Contact forces on a line: energy bounds for ABCD with masses 1 : 1 : 1 : 2

Particles on a continuous line, at zero total momentum, have H = Σpᵢ²/2mᵢ − Σgᵢⱼ δ(xᵢ − xⱼ), with ħ = 1, masses m_A = 1, m_B = 1, m_C = 1 and m_D = 2, and couplings g_AB = 4, g_AC = 2, g_AD = 0, g_BC = 1, g_BD = 4 and g_CD = 1. Bound the bottom E of the spectrum of ABCD, and test its stability.

Bounds given as decimals are rounded outwards (lower ones down, upper ones up), and decimal values of ε down. Percentages come from the printed numbers.

Pairs. If the kinetic energy is shared out as Σaᵢⱼpᵢⱼ², with pᵢⱼ conjugate to xᵢ − xⱼ, each attractive pair contributes at least −g²/4a. With μ the reduced mass, the naive a = 1/(6μ) drops the pairs' overall motion, and Hall and Post's a = (mᵢ + mⱼ)/(2μΣm) does not. Their optimized version also mixes spectators' momenta into each pᵢⱼ (particles are numbered alphabetically). Percentages are gaps to the best upper bound, relative to its size.
The attractive pairs AB, AC, BC, BD and CD get a = (1/3, 1/3, 1/3, 1/4, 1/4) and E ≥ −12 − 3 − 3/4 − 16 − 1 = −131/4 (142%), or a = (2/5, 2/5, 2/5, 9/20, 9/20) and E ≥ −10 − 5/2 − 5/8 − 80/9 − 5/9 = −1625/72 (66%). With p₁₂ = (p₁ − p₂)/2 − (1/24)p₃ − (37/168)p₄, p₁₃ = (p₁ − p₃)/2 + (47/276)p₂ + (8/69)p₄, p₂₃ = (p₂ − p₃)/2 + (27/131)p₁ + (69/262)p₄, p₂₄ = (p₂ − p₄)/2 + (5/57)p₁ − (5/114)p₃ and p₃₄ = (p₃ − p₄)/2 − (11/63)p₁ − (37/126)p₂, the shares can be a = (0.8065, 0.5160, 0.2480, 0.6609, 0.2464), rounded down, and E ≥ −14.98 (10%).

Orderings. Cut space into the orderings of the particles, and split each contact's g into shares y and y′ for the two orderings that meet there. In one ordering, give the particles numbers u that step up by y from left to right. Completing the squares |∂ᵢΨ + 2mᵢuᵢΨ|², with Σmu shifted to 0, absorbs those shares and leaves the energy ε = −2[Σmu² − (Σmu)²/Σm], so E ≥ min ε. One choice is y = g/2. Another is Barta's, 2mᵢuᵢ = −∂ᵢ ln ψ for ψ = exp(−Σκᵢⱼ|xᵢ − xⱼ|) with κ = μg, and then ε is ψ's local energy. Mirror images are counted together.
Here κ = 2 (AB), 1 (AC), 0 (AD), 1/2 (BC), 8/3 (BD) and 2/3 (CD).
ordering | ε for y = g/2 | 2mu from ψ | its ε
ABCD | −62/5 | −3, −7/6, 5/6, 10/3 | −299/36
ABDC | −142/5 | −3, −7/6, 2, 13/6 | −307/36
ACBD | −97/5 | −3, −1/6, −1/6, 10/3 | −263/36
ACDB | −13 | −3, −1/6, −2, 31/6 | −679/36
ADBC | −62/5 | −3, −10/3, 25/6, 13/6 | −659/36
ADCB | −8/5 | −3, −10/3, 7/6, 31/6 | −767/36
BACD | −87/5 | −31/6, 1, 5/6, 10/3 | −611/36
BADC | −38/5 | −31/6, 1, 2, 13/6 | −619/36
BCAD | −4 | −31/6, −7/6, 3, 10/3 | −767/36
BDAC | −48/5 | −31/6, 2, 1, 13/6 | −619/36
CABD | −208/5 | −13/6, −1, −1/6, 10/3 | −203/36
CBAD | −62/5 | −13/6, −25/6, 3, 10/3 | −659/36
Halving is limited by CABD, where u = (0, 1, 3, 5) and E ≥ −2[60 − 14²/5] = −208/5 (207%). Barta's choice is limited by ADCB, and gives E ≥ −767/36 (57%).

Best shares. Maximizing min ε, with y + y′ ≥ g at each contact, is a convex problem, whose solution is rounded here. The last column compares its multipliers with the orderings' probabilities in the best one-term trial state, each rounded so that they add up to 1.
ordering | y | ε | probability
ABCD | 1.54, 1.01, 0.56 | −13.92 | 0.064 / 0.075
ABDC | 1.21, 1.5, 0.44 | −13.90 | 0.113 / 0.125
ACBD | 1.6, −0.01, 1.56 | −13.85 | 0.076 / 0.090
ACDB | 1.29, −0.12, 2.44 | −13.91 | 0.088 / 0.077
ADBC | 0.49, 2.5, −0.66 | −13.83 | 0.108 / 0.096
ADCB | 0.51, 1.12, 1.66 | −13.89 | 0.055 / 0.049
BACD | 2.46, 0.29, 0.39 | −13.86 | 0.058 / 0.052
BADC | 2.79, −0.08, 0.61 | −13.82 | 0.095 / 0.087
BCAD | 1.56, 1.71, −0.51 | −13.88 | 0.048 / 0.040
BDAC | 2.63, 0.08, 0.71 | −13.86 | 0.111 / 0.106
CABD | 0.4, 1.05, 1.37 | −13.90 | 0.096 / 0.124
CBAD | −0.56, 2.95, −0.49 | −13.82 | 0.088 / 0.079
So E ≥ −13.92, and with six decimals in y, E ≥ −13.87 (2.3%, 0.1 s).

Upper bounds. The state exp(−Σ c × gap between neighbours) is continuous if each rate c depends only on the two groups that the gap separates, and an ordering then has weight Π1/c, as does its mirror image.
Barta's ψ has c = 3 (A|BCD), 31/6 (B|ACD), 13/6 (C|ABD), 10/3 (D|ABC), 25/6 (AB|CD), 19/6 (AC|BD) and 19/3 (AD|BC), and the weighted mean of its ε gives E ≤ −13.03. Rates (3.3, 4.7, 2.4, 4, 4.6, 3.8, 6) give −13.40, and a sum of six such terms gives −13.56 (3.4 s).

Result. The same method bounds the fragments, whose energies are the break-up thresholds. For the whole cluster, −13.87 ≤ E ≤ −13.56. The thresholds obey E(ABD) ≥ −10.26, E(BCD) ≥ −6.53, E(BD) + E(AC) ≥ −6.34 and E(ABC) ≥ −6.19, and the rest are no lower than the last, so ABCD is stable by at least 3.3.